Testing a bound from the variance for a quadratic-plus-sextic potential in four dimensions

(a) A particle in four dimensions has H = −∇² + V with V = r⁶/2 + 2r² (ħ²/2m = 1). E₀ is its lowest energy. The ground state has no node, so work among radial states. Here ∇²ψ = ψ″ + 3ψ′/r, with weight r³. The state ψ = φ = e^(−5r²/4) has mean energy η and variance σ². Let C = η − σ²/10, which is Temple's formula with the gap above φ in the harmonic problem whose lowest state is φ. Prove or refute the claim E₀ ≥ C.
(b) A particle in four dimensions has H = −∇² + V with V = r⁶/2 + 2r² (ħ²/2m = 1). E₀ is its lowest energy with angular momentum ℓ = 2. Writing ψ = r²Yf(r), with Y a spherical harmonic, makes f a radial function in 8 dimensions, with ∇²f = f″ + 7f′/r and weight r⁷. The state f = φ = e^(−3r²/2) has mean energy η and variance σ². Let C = η − σ²/12, which is Temple's formula with the gap above φ in the harmonic problem whose lowest state is φ. Prove or refute the claim E₀ ≥ C.
(c) A particle in four dimensions has H = −∇² + V with V = r⁶/2 + 2r² (ħ²/2m = 1). E₀ is its lowest energy with angular momentum ℓ = 3. Writing ψ = r³Yf(r), with Y a spherical harmonic, makes f a radial function in 10 dimensions, with ∇²f = f″ + 9f′/r and weight r⁹. The state f = φ = e^(−3r²/2) has mean energy η and variance σ². Let C = η − σ²/12, which is Temple's formula with the gap above φ in the harmonic problem whose lowest state is φ. Prove or refute the claim E₀ ≥ C.

Bounds are rounded outwards (lower ones down, upper ones up), energy variances are rounded up, and in the proof C is rounded towards E₀. Percentages come from the rounded numbers as printed.

(a) For ψ = φ = e^(−5r²/4), (H − 10)ψ = (r⁶/2 − 17r²/4)φ. Averaging over the normalized φ², ⟨rⁿ⁺²⟩/⟨rⁿ⟩ = (n + 4)/5, so ⟨r²⟩ = 4/5, ⟨r⁴⟩ = 24/25, ⟨r⁶⟩ = 192/125, ⟨r⁸⟩ = 384/125 and ⟨r¹²⟩ = 64512/3125. Then
  (ψ, (H − 10)ψ) = ⟨r⁶/2 − 17r²/4⟩ = 96/125 − 17/5 = −329/125
  ‖(H − 10)ψ‖² = ⟨r¹²/4 − 17r⁸/4 + 289r⁴/16⟩ = 16128/3125 − 1632/125 + 867/50 = 59031/6250
so η = 10 − 329/125 = 921/125 and σ² = 59031/6250 − (329/125)² < 2.52. Exactly, σ² = 78673/31250, so C = 921/125 − (78673/31250)/10 < 7.117. Temple's inequality would need a proof that the rest of the spectrum in this sector lies above 921/125 + 10 = 2171/125.

For real W(r), integrating ‖ψ′ + Wψ‖² by parts gives H = A†A + U, with A = d/dr + W and U = V + div W − W², where div W = W′ + 3W/r (it is enough to treat ψ that vanish near r = 0). As A†A ≥ 0, E₀ ≥ inf U, and a number lies under U if the difference can be written with no negative term. With W = kr³ + br² + ar, U = (1/2 − k²)r⁶ − 2bkr⁵ − (2ak + b²)r⁴ − 2abr³ + (−a² + 6k + 2)r² + 5br + 4a, and inf U is largest near a = 1.99, b = −0.515 and k = 0.621. For W = 5r³/8 − 11r²/20 + 81r/40,
  div W = 15r²/4 − 11r/4 + 81/10 and W² = 25r⁶/64 − 11r⁵/16 + 2267r⁴/800 − 891r³/400 + 6561r²/1600
  U = 7r⁶/64 + 11r⁵/16 − 2267r⁴/800 + 891r³/400 + 2639r²/1600 − 11r/4 + 81/10
  U − 43/6 = (r − 6/5)²[(r − 4/5)²(7r²/64 + 9r/8 + 25583/25600) + 497r²/25600 + 503r/16000] + 269r/50000 + 9259/750000 ≥ 0
so E₀ ≥ 43/6 > 7.166. That exceeds C, so the claim is true here. From above, E₀ ≤ η.

So 7.166 ≤ E₀ ≤ 7.368, a gap of 2.8% of the zero-point energy. Numerically (uncertified) E₀ ≈ 7.2280. On the same scale the lower bound misses it by 0.86%, and the upper by 1.9%. C ≈ 7.1162 lies below the numerical E₀ by 1.5% of that scale. The next level in this sector is near 17.9, against η ≈ 7.37.

(b) For f = φ = e^(−3r²/2), (H − 24)f = (r⁶/2 − 7r²)φ. Averaging over the normalized φ², ⟨rⁿ⁺²⟩/⟨rⁿ⟩ = (n + 8)/6, so ⟨r²⟩ = 4/3, ⟨r⁴⟩ = 20/9, ⟨r⁶⟩ = 40/9, ⟨r⁸⟩ = 280/27 and ⟨r¹²⟩ = 2240/27. Then
  (f, (H − 24)f) = ⟨r⁶/2 − 7r²⟩ = 20/9 − 28/3 = −64/9
  ‖(H − 24)f‖² = ⟨r¹²/4 − 7r⁸ + 49r⁴⟩ = 560/27 − 1960/27 + 980/9 = 1540/27
so η = 24 − 64/9 = 152/9 and σ² = 1540/27 − (64/9)² = 524/81. So C = 152/9 − (524/81)/12 = 3973/243 < 16.350. Temple's inequality would need a proof that the rest of the spectrum in this sector lies above 152/9 + 12 = 260/9.

For real W(r), integrating ‖f′ + Wf‖² by parts gives H = A†A + U, with A = d/dr + W and U = V + div W − W², where div W = W′ + 7W/r (it is enough to treat f that vanish near r = 0). With W = br² + a, U = r⁶/2 − b²r⁴ + (2 − 2ab)r² + 9br − a² + 7a/r, and inf U is largest near a = 0.844 and b = 1.52. For W = 3r²/2 + 43/50,
  div W = 27r/2 + 301/(50r) and W² = 9r⁴/4 + 129r²/50 + 1849/2500
  U = r⁶/2 − 9r⁴/4 − 29r²/50 + 27r/2 − 1849/2500 + 301/(50r)
  r(U − 131/8) = r⁷/2 − 9r⁵/4 − 29r³/50 + 27r²/2 − 85573r/5000 + 301/50 = (r − 7/5)²[(r − 4/5)²(r³/2 + 11r²/5 + 389r/100 + 501/250) + 2(r − 7/8)² + 27r/2500 + 91/100000] + (1/2)(r − 1)² + 1297r/125000 + 246/78125 ≥ 0
so E₀ ≥ 131/8 = 16.375. That exceeds C, so the claim is true here. From above, E₀ ≤ η.

So 16.375 ≤ E₀ ≤ 16.889, a gap of 3.1% of the height above the bottom of the well. Numerically (uncertified) E₀ ≈ 16.5873. On the same scale the lower bound misses it by 1.3%, and the upper by 1.8%. C ≈ 16.3498 lies below the numerical E₀ by 1.4% of that scale. The next level in this sector is near 30.1, against η ≈ 16.9.

(c) For f = φ = e^(−3r²/2), (H − 30)f = (r⁶/2 − 7r²)φ. Averaging over the normalized φ², ⟨rⁿ⁺²⟩/⟨rⁿ⟩ = (n + 10)/6, so ⟨r²⟩ = 5/3, ⟨r⁴⟩ = 10/3, ⟨r⁶⟩ = 70/9, ⟨r⁸⟩ = 560/27 and ⟨r¹²⟩ = 5600/27. Then
  (f, (H − 30)f) = ⟨r⁶/2 − 7r²⟩ = 35/9 − 35/3 = −70/9
  ‖(H − 30)f‖² = ⟨r¹²/4 − 7r⁸ + 49r⁴⟩ = 1400/27 − 3920/27 + 490/3 = 70
so η = 30 − 70/9 = 200/9 and σ² = 70 − (70/9)² = 770/81. So C = 200/9 − (770/81)/12 = 10415/486 < 21.44. Temple's inequality would need a proof that the rest of the spectrum in this sector lies above 200/9 + 12 = 308/9.

For real W(r), integrating ‖f′ + Wf‖² by parts gives H = A†A + U, with A = d/dr + W and U = V + div W − W², where div W = W′ + 9W/r (it is enough to treat f that vanish near r = 0). With W = br² + a, U = r⁶/2 − b²r⁴ + (2 − 2ab)r² + 11br − a² + 9a/r, and inf U is largest near a = 0.905 and b = 1.58. For W = 19r²/12 + 11/12,
  div W = 209r/12 + 33/(4r) and W² = 361r⁴/144 + 209r²/72 + 121/144
  U = r⁶/2 − 361r⁴/144 − 65r²/72 + 209r/12 − 121/144 + 33/(4r)
  r(U − 87/4) = r⁷/2 − 361r⁵/144 − 65r³/72 + 209r²/12 − 3253r/144 + 33/4 = (r − 3/2)²[(r − 5/6)²(r³/2 + 7r²/3 + 635r/144 + 119/24) + 43r/1296 + 44575/235008] + (3025/235008)(r − 267/110)² ≥ 0
so E₀ ≥ 87/4 = 21.75. That exceeds C, so the claim is true here. From above, E₀ ≤ η.

So 21.75 ≤ E₀ ≤ 22.23, a gap of 2.2% of the height above the bottom of the well. Numerically (uncertified) E₀ ≈ 21.971. On the same scale the lower bound misses it by 1.0%, and the upper by 1.2%. C ≈ 21.430 lies below the numerical E₀ by 2.5% of that scale. The next level in this sector is near 36.8, against η ≈ 22.2.